Temple's bound by hand for the lowest S level of charges −2, −1, +4 with masses 5, 1, ∞

Particles 1, 2 and 3 have charges −2, −1, +4 and masses 5, 1, ∞, and move in continuous space. With ħ = 1,
H = p₁²/10 + p₂²/2 − 8/r₁ − 4/r₂ + 2/r₁₂,
where r₁ and r₂ are measured from particle 3.
The S sector has L = 0 and even parity. Its continuum starts at E∞ = −160, the 1s energy of the pair (1, 3). Enclose its lowest level E₁ with a single exponential, relative to the binding energy B = E∞ − E₁.

Bounds are rounded outwards (lower ones down, upper ones up). Gaps and the final percentages come from the printed numbers.

The next level. Removing the positive term 2/r₁₂ lowers the first levels to −168 (1s1s), −162 (1s2s), −160.8888… (1s3s) and −160.5 (1s4s). On 1s1s, 1s2s and 1s3s, r₁₂ has the matrix D ≈ [0.37747, −0.13916, −0.060628; −0.13916, 1.5006, −0.46260; −0.060628, −0.46260, 3.3753], and by Cauchy–Schwarz 1/r₁₂ is at least the operator that is D⁻¹ on them and 0 elsewhere (Bazley's projection). Adding 2D⁻¹ to their energies gives [−162.4637, 0.5681, 0.1773; 0.5681, −160.5501, 0.2089; 0.1773, 0.2089, −160.2644], with eigenvalues −162.625, −160.584 and −160.069. 1s4s and the higher states stay put, so, rounding down, E₂ ≥ −160.59. With no level in between, (H − E₁)(H + 160.59) ≥ 0, which is Temple's E₁ ≥ ⟨H⟩ − σ²/(−160.59 − ⟨H⟩) for a state with ⟨H⟩ < −160.59 and variance σ².

An uncorrelated function. Take φ = exp(−40r₁ − 0.6r₂), with θᵢ the angle at particle i:
Hφ/φ = −160.18 − 3.4/r₂ + 2/r₁₂.
Here ⟨1/r₂⟩ = 0.6 and ⟨1/r₁₂⟩ ≈ 0.59974, so ⟨H⟩ ≈ −160.18000 − 2.04000 + 1.19948 = −161.02052, which rounds up to −161.0205. Also ⟨1/r₁₂²⟩ ≈ 0.71776, ⟨1/r₂²⟩ = 0.72 and ⟨1/(r₂r₁₂)⟩ = 29016/41209. The covariances of 1/r₂ and 1/r₁₂ are
[0.3600, 0.3443; 0.3443, 0.3581].
Weighted by the coefficients in Hφ/φ, the diagonal gives 4.162 + 1.432 and the cross terms −4.682, so σ² ≈ 0.912. Subtracting 0.912/0.4305 gives −163.14 ≤ E₁ ≤ −161.0205.

For scale, a separate calculation with 111 Hylleraas terms gives −162.02285 ≤ E₁ ≤ −162.02226, whose upper end gives B ≈ 2.02. These are several choices of exp(−αr₁ − βr₂ + γr₁₂), some tuned on a coarse grid:
choice | α, β, γ | E₁ ≤ | σ² | E₁ ≥ | gap/B
hydrogenic | 40, 4, 0 | −160.12 | 57.8 | none, as ⟨H⟩ > −160.59 | –
tuned for ⟨H⟩ at γ = 0 | 40, 2, 0 | −162.01 | 3.77 | −164.67 | 1.3
tuned for Temple at γ = 0 | 40, 0.6, 0 | −161.0205 | 0.912 | −163.14 | 1.0
tuned for ⟨H⟩ | 40, 2, 0 | −162.01 | 3.77 | −164.67 | 1.3
tuned for Temple | 40, 0.6, 0 | −161.0205 | 0.912 | −163.14 | 1.0
exact cusps | 40, 4, 5/3 | −161.714 | 58.6 | −213.9 | 26

One more term, ψ = (1 + t f) exp(−40r₁ − 0.6r₂), with t chosen for the lower bound:
f | t | E₁ ≤ | σ² | E₁ ≥ | gap/B
r₂² | −0.0098 | −161.088 | 1.01 | −163.12 | 1.0
The table leaves out f = r₁₂, r₁₂², r₁r₂ cos θ₃, (r₁ − r₂)², r₁r₂, r₁, r₂ and (r₁₂ − r₂), each of which removes under 3% of the lower bound's error. For f = r₂², in Lehmann's form, E₁ ≥ −160.59 + ‖(H + 160.59)ψ‖²/⟨ψ|H + 160.59|ψ⟩ ≈ −160.59 − (1.097 + 2.669t + 15.33t²)/(0.4305 + 0.1667t − 39.24t²), which at t = −0.0098 is at least −163.12.

Measured from −162.02226, that function's upper bound is 46% of B higher and its lower bound 54% lower, against 300% without repulsion. Bazley's small matrix itself gives E₁ ≥ −162.63, which is 30% lower, and so beats every Temple bound from these one- and two-term functions.